Ground state of 22 particles with the Yukawa repulsion exp(−r)/r on a sphere under gravity

22 identical classical particles lie on the sphere ρ² + z² = 1, each with the energy U = (1 + z) (ρ is the distance from the z axis). Each of the 231 pairs adds v = exp(−r)/r, with r the straight-line distance. Enclose the lowest energy E₀ over all configurations.

Bounds are rounded outwards (lower ones down, upper ones up). Gaps come from the printed bounds, and shares of the gap are rounded so that they add up.

The tangent in r² at r = 1.45 gives v ≥ 0.35994 − 0.094256r² (rounded outwards). All points lie in a ball of squared radius 1, so Σ_pairs r² ≤ 484, while U ≥ 0, and E₀ ≥ 37.5.

The best of 600 numerical descents (point group C3v), with its particles grouped by place on the meridian, and with distances and energies from the unrounded positions:
particles | ρ | z | azimuths φ (°) | nearest r | ΣU | Σv within
1 | 0 | 1 | – | 0.828 | 2.0000 | 0
3 | 0.754 | 0.657 | 97 217 337 | 0.82 | 4.9708 | 0.6224
3 | 0.879 | 0.477 | 37 157 277 | 0.796 | 4.4325 | 0.4304
6 | 0.999 | −0.043 | 0 73 120 193 240 313 | 0.719 | 5.7416 | 3.3060
3 | 0.903 | −0.431 | 37 157 277 | 0.684 | 1.7081 | 0.4020
3 | 0.761 | −0.649 | 97 217 337 | 0.709 | 1.0524 | 0.6099
3 | 0.415 | −0.91 | 37 157 277 | 0.684 | 0.2701 | 2.0364
Pairs between rows add 51.4678. The total, verified and rounded up, gives E₀ ≤ 79.06.

Let K(x, x′) = Σ_m K_m(s, s′) cos m(φ − φ′), s being the place on the meridian. If each K_m is a positive semidefinite form in a few functions of s, then Σ_ij K, with i = j included, is a sum of squares. Subtracting it and sharing the one-body terms among the pairs gives E₀ ≥ 231 min [v − 2K(x, x′) + W(x) + W(x′)] with W = [U − K(x, x)]/21. With functions adapted to the trial configuration above, a semidefinite program picks K at sampled positions, and the minimum is then bounded rigorously on small cells that cover all positions. Its dual, the relaxed optimum, is a pair distribution that no configuration need have. The table gives its (uncertified) particle count and mean z in zones cut midway between the rows above. Gaps are relative to 22a|v′(a)| = 25.6, with a = 0.719 the median nearest distance.
functions for m = 0, 1, … | relaxed optimum | lower bound | gap | seconds
5 2 2 | 0.14 at 0.97, 3.68 at 0.75, 0.54 at 0.42, 9.45 at −0.03, 0.52 at −0.4, 3.11 at −0.68, 4.56 at −0.85 | 66.9 | 48% | 6.2
6 4 3 2 1 | 0.83 at 0.97, 2.34 at 0.75, 4.93 at 0.34, 3.89 at −0.03, 3.43 at −0.43, 5.14 at −0.7, 1.44 at −0.96 | 76.33 | 11% | 6.8
9 6 5 4 3 2 1 | 0.64 at 0.95, 3.06 at 0.76, 3.32 at 0.38, 5.2 at ≈0, 3.96 at −0.42, 3.05 at −0.67, 2.77 at −0.9 | 78.67 | 1.5% | 7.8
11 9 8 7 6 5 4 3 2 1 | 0.76 at 0.96, 3.19 at 0.72, 3.21 at 0.39, 5.39 at −0.01, 3.68 at −0.42, 2.85 at −0.67, 2.92 at −0.89 | 78.87 | 0.74% | 10
13 12 11 10 9 8 7 6 5 4 3 1 1 | 0.64 at 0.96, 3.24 at 0.74, 3.49 at 0.38, 5.24 at −0.03, 3.45 at −0.41, 3.29 at −0.67, 2.65 at −0.9 | 78.90 | 0.63% | 16

A harmonic costs nothing on a thin ring where its own sum vanishes. On the trial's largest row, the unrounded angles give Σ_ij cos m(φ − φ′) = 0, 0, 4.26, 0, 0, 20.98, 0, 0, 27.2, 0, 0, 0.98 for m = 1 to 12. Of the best kernel's gap of 0.16 (with shares from unrounded values), 31% is the trial's Σ_ij K, led by m = 0 (12%), m = 6 (10%) and m = 3 (8%). Passing from sampled positions to whole cells loses 24%, and the rest is pairs above the minimum.

The number n of particles with z > cos(9π/16) ≈ −0.195 is 13 in the trial and 11.94 in the best kernel's relaxed optimum. Adding up the table's zones by their means would give 12.61, but the cut runs through a zone. Once n is fixed, pairs with two, one or no particles there can have separate minima. For n = 13 a new kernel gives 78 × 0.34161 + 117 × 0.34157 + 36 × 0.34154 ≥ 78.90. One more kernel is made for n = 0 to 12 together and one for n = 14 to 22 together (45 s in all), and each n takes the best bound from any kernel, the earlier ones included:
n | E, at least
0 to 14 | 78.90
15 | 78.91
16 to 17 | 78.92
18 | 78.93
19 to 20 | 78.94
21 to 22 | 78.95
No value of n is ruled out. In all, 78.90 ≤ E₀ ≤ 79.06, a gap of 0.63% against the tangent's 162%.